Contact wells on a line

(a) A particle on the line has H = −d²/dx² − Σgᵢδ(x − xᵢ) (ħ²/2m = 1), with g = (2, 1, 1, 3) at the points 0, 1, 3, 5. Enclose the lowest energy E₀.
(b) As in (a), with g = (3, 1, 1, 3).

Bounds are rounded outwards (lower ones down, upper ones up). Gaps and percentages come from the rounded numbers as printed.

(a) At fixed values v on the wells, the least ∫(ψ′² + κ²ψ²) is κv·Mv. A stretch of length L adds coth κL to M's diagonal at both ends and −1/sinh κL between them, and a half-line adds 1. So E₀ ≥ −κ² exactly when κM − diag g ≥ 0, and as no off-diagonal entry is positive it is enough that κ(Mv)ᵢ ≥ gᵢvᵢ for one positive v. Rational e^κ makes M rational.

κ = ln(9/2) gives (coth, 1/sinh) = (85/77, 36/77) for L = 1 and (6577/6545, 648/6545) for L = 2. With v = (1, 1, 1, 10),
  (18/11) ln(9/2) ≥ 2, as (Mv)₁ = 162/77 − 36/77 = 18/11
  (1442/935) ln(9/2) ≥ 1, as (Mv)₂ = −36/77 + 13802/6545 − 648/6545 = 1442/935
  (6026/6545) ln(9/2) ≥ 1, as (Mv)₃ = −648/6545 + 13154/6545 − 1296/1309 = 6026/6545
  (130572/6545) ln(9/2) ≥ 30, as (Mv)₄ = −648/6545 + 26244/1309 = 130572/6545
so E₀ ≥ −ln²(9/2) > −2.2623.

κ = ln 4 gives (coth, 1/sinh) = (17/15, 8/15) for L = 1 and (257/255, 32/255) for L = 2. Then v = (0, 0, 0, 1) has Mv = (0, 0, −32/255, 512/255), and κv·Mv = (512/255) ln 4 < 3 = Σgv². So E₀ ≤ −ln²4 < −1.9218.

So −2.2623 ≤ E₀ ≤ −1.9218, a gap of 15% of |E₀|. Numerically (uncertified) E₀ ≈ −2.25557. On the same scale the lower bound misses it by 0.30%, and the upper by 15%.

(b) κ = ln 6 gives (coth, 1/sinh) = (37/35, 12/35) for L = 1 and (1297/1295, 72/1295) for L = 2. With v = (1, 1, 1, 1),
  (12/7) ln 6 ≥ 3, as (Mv)₁ = 72/35 − 12/35 = 12/7
  (430/259) ln 6 ≥ 1, as (Mv)₂ = −12/35 + 2666/1295 − 72/1295 = 430/259
  (70/37) ln 6 ≥ 1, as (Mv)₃ = −72/1295 + 2594/1295 − 72/1295 = 70/37
  (72/37) ln 6 ≥ 3, as (Mv)₄ = −72/1295 + 2592/1295 = 72/37
so E₀ ≥ −ln²6 > −3.22.

κ = ln 5 gives (coth, 1/sinh) = (13/12, 5/12) for L = 1 and (313/312, 25/312) for L = 2. With v = (2, 1, 1, 1),
  (15/4) ln 5 ≥ 6, as (Mv)₁ = 25/6 − 5/12 = 15/4
  (61/52) ln 5 ≥ 1, as (Mv)₂ = −5/6 + 217/104 − 25/312 = 61/52
  (24/13) ln 5 ≥ 1, as (Mv)₃ = −25/312 + 313/156 − 25/312 = 24/13
  (25/13) ln 5 ≥ 3, as (Mv)₄ = −25/312 + 625/312 = 25/13
so E₀ ≥ −ln²5 > −2.60.

κ = ln(9/2) gives (coth, 1/sinh) = (85/77, 36/77) for L = 1 and (6577/6545, 648/6545) for L = 2. Then v = (3, 1, 0, 0) has Mv = (450/77, 4622/6545, −648/6545, 0), and κv·Mv = (1350/77 + 4622/6545) ln(9/2) < 27 + 1 = Σgv². So E₀ ≤ −ln²(9/2) < −2.26.

So −2.60 ≤ E₀ ≤ −2.26, a gap of 14% of |E₀|. Numerically (uncertified) E₀ ≈ −2.353. On the same scale the lower bounds −3.22 and −2.60 miss it by 37% and 10%, and the upper by 4.0%.